Choosing moments to bound the energy of p-divinylbenzene in the Pariser–Parr–Pople model

The molecule is C₁₀H₁₀, with the SMILES C=Cc1ccc(C=C)cc1. Its 10 carbons, numbered in that order, have one π orbital each, and the 10 bonds are 1–2–…–8, 9–10, 3–10 and 6–9. The Hamiltonian is H = −Σ tᵢⱼhᵢⱼ + U Σ nᵢ↑nᵢ↓ + Σ Vᵢⱼ(nᵢ − 1)(nⱼ − 1), where hᵢⱼ = Σσ (c†ᵢσ cⱼσ + h.c.) hops along a bond. The hopping tᵢⱼ is 2.6 eV on 1–2 and 7–8, 2.2 eV on 2–3 and 6–7, and 2.4 eV on the other bonds, with U = 8 eV. The geometry is idealized as flat, with bonds of 1.4 Å, regular rings, radial bonds from the rings and 120° angles in the chains; 1–2–3–4 and 9–6–7–8 are trans. The last sum has each pair of atoms once. At r Å apart, Vᵢⱼ is the screened form U/(2√(1 + 0.6117r²)) rounded to 0.01 eV, which at the shortest distances gives 2.70 eV at 1.40 Å, 1.87 eV at 2.42 Å and 1.66 eV at 2.80 Å.

E₀ is the lowest energy of this finite lattice model with 10 π electrons. Which of eight families of constraints raise a lower bound on it most?

Bounds are rounded outwards (lower ones down, upper ones up). Unless stated otherwise, gaps and percentages come from the printed numbers.

The Hückel levels are ±5.255, ±3.960, ±2.564, ±2.400 and ±1.459 eV, so 10 free electrons close a shell below a gap of 2.918 eV, at a total of −31.28 eV. With the interaction, the best determinant found, which breaks spin symmetry with |n↑ − n↓| up to 0.41, gives E₀ ≤ −17.767 eV, and a Lanczos vector of spin 0 over 63,504 determinants gives E₀ ≤ −20.046 eV. Their difference, 2.279 eV, serves as the correlation energy.

A ground state makes the matrix ⟨A†B⟩ positive semidefinite for A, B in any list of operators, and has ⟨A†(Σnᵢ − 10)⟩ = 0, so the least ⟨H⟩ under these conditions is a lower bound. The first list has 1, cᵢσ, nᵢ, nᵢ↑nᵢ↓, cᵢ↑cᵢ↓, the spins Sᵢ and their adjoints. Averaging over spin rotations, particle–hole conjugation and the symmetry (1↔8, 2↔7, 3↔6, 4↔9, 5↔10) leaves 120 unknown moments, and the bound is −31.278 eV, which up to rounding is no better than dropping the interaction. No state has the optimal moments found. They make atom 2 empty, single and double with probabilities p₀ = 0.000, p₁ = 1.000 and p₂ = 0.000, for which Cauchy–Schwarz limits √(⟨h₁₂⟩² + ⟨h₂₃⟩²) to √(8p₁)(√p₀ + √p₂) = 0.00, yet they have √(1.852² + 0.741²) = 1.99.

At atom 3 the equations of motion are
  [c₃↑, H] = −2.2c₂↑ − 2.4c₄↑ − 2.4c₁₀↑ + 8n₃↓c₃↑ + φc₃↑,
  [n₃↓c₃↑, H] = 8n₃↓c₃↑ + φn₃↓c₃↑ − 2.2(n₃↓c₂↑ − S⁻₃c₂↓ + c†₂↓c₃↑c₃↓) − 2.4(n₃↓c₄↑ − S⁻₃c₄↓ + c†₄↓c₃↑c₃↓) − 2.4(n₃↓c₁₀↑ − S⁻₃c₁₀↓ + c†₁₀↓c₃↑c₃↓),
where φ = 2.7(n₂ − 1) + 2.7(n₄ − 1) + 2.7(n₁₀ − 1) + 1.87(n₁ − 1) + … is the potential of the other atoms.
They suggest some of these eight candidates, each taken together with adjoints, spin-rotated images and i ↔ j:
- Hubbard operators: nᵢ↓cᵢ↑ on the 10 atoms
- bond hops: c†ᵢσ cⱼσ′ on the 10 bonds
- spin-dressed electrons: Sᶻᵢcⱼ↑ + S⁻ᵢcⱼ↓ on the 10 bonds
- pair-dressed holes: c†ⱼ↓cᵢ↑cᵢ↓ on the 10 bonds
- electron triples: cᵢ↑cᵢ↓cⱼ↑ on the 10 bonds
- spin twists: Sᵢ×Sⱼ on the 10 bonds
- distant pair dressings: c†ₖ↓cᵢ↑cᵢ↓ on the 12 pairs i, k two bonds apart
- three-site operators: the spin-½ parts of c†cc, one factor per atom, on the 12 connected triples

Each round tries every candidate left. The table gives the share of the remaining gap that it closes, and the best is kept. A row ends when its family is kept. We stop after six rounds. Figures for sets whose bounds aren't printed use unrounded values.

candidate | round 1 | round 2 | round 3 | round 4 | round 5 | round 6
Hubbard operators | 83% | 24% | 41%
bond hops | 88%
spin-dressed electrons | 0% | 26%
pair-dressed holes | 52% | 1% | 24% | 25% | 34%
electron triples | 0% | 1% | 0.4% | <0.1% | 5% | 0.4%
spin twists | 0% | 0% | 0.4% | 2% | 0.5% | 0.1%
distant pair dressings | 0% | 0% | 0.1% | 5% | 8% | 10%
three-site operators | 0% | 0.1% | 15% | 41%

round | added | moments | largest block | seconds for the kept set | E₀ ≥ | gap/correlation energy
1 | bond hops | 254 | 11 | 0.2 | −21.405 | 60%
2 | spin-dressed electrons | 337 | 15 | 0.3 | −21.055 | 44%
3 | Hubbard operators | 407 | 20 | 0.3 | −20.641 | 26%
4 | three-site operators | 1294 | 56 | 4.7 | −20.396 | 15%
5 | pair-dressed holes | 1687 | 66 | 7.1 | −20.278 | 10%
6 | distant pair dressings | 2223 | 78 | 14 | −20.255 | 9.2%

The spin-dressed electrons work together with the bond hops: they raise the bound by under 0.001 eV in round 1, but by 0.350 eV in round 2. Once the bond hops are in, the gain from Hubbard operators falls from 9.358 eV to 0.329 eV. Leaving one family out of the final set multiplies its gap by 4.5 (bond hops), 1.59 (spin-dressed electrons), 2.4 (Hubbard operators), 1.78 (three-site operators), 1.54 (pair-dressed holes) and 1.11 (distant pair dressings).

Here are some uncertified moments of the optima found, beside the symmetry-averaged trial state's. Some spin correlations are left out.

moment | round 1 | round 2 | round 6 | trial state
⟨n₁↑n₁↓⟩ | 0.132 | 0.132 | 0.138 | 0.139
⟨n₂↑n₂↓⟩ | 0.146 | 0.147 | 0.154 | 0.155
⟨n₃↑n₃↓⟩ | 0.153 | 0.157 | 0.177 | 0.183
⟨n₄↑n₄↓⟩ | 0.146 | 0.148 | 0.164 | 0.171
⟨n₅↑n₅↓⟩ | 0.146 | 0.148 | 0.165 | 0.172
⟨h₁₂⟩ | 1.601 | 1.628 | 1.673 | 1.694
⟨h₂₃⟩ | 0.811 | 0.759 | 0.664 | 0.630
⟨h₃₄⟩ | 1.177 | 1.152 | 1.157 | 1.172
⟨h₃,₁₀⟩ | 1.177 | 1.153 | 1.157 | 1.173
⟨h₄₅⟩ | 1.271 | 1.271 | 1.264 | 1.267
⟨S₁·S₂⟩ | – | −0.457 | −0.480 | −0.487
⟨S₂·S₃⟩ | – | −0.096 | −0.081 | −0.067
⟨S₃·S₄⟩ | – | −0.215 | −0.227 | −0.223
⟨S₃·S₁₀⟩ | – | −0.216 | −0.227 | −0.223
⟨S₄·S₅⟩ | – | −0.272 | −0.274 | −0.264

With the multipliers checked in interval arithmetic, the families kept give −20.255 ≤ E₀ ≤ −20.046 eV.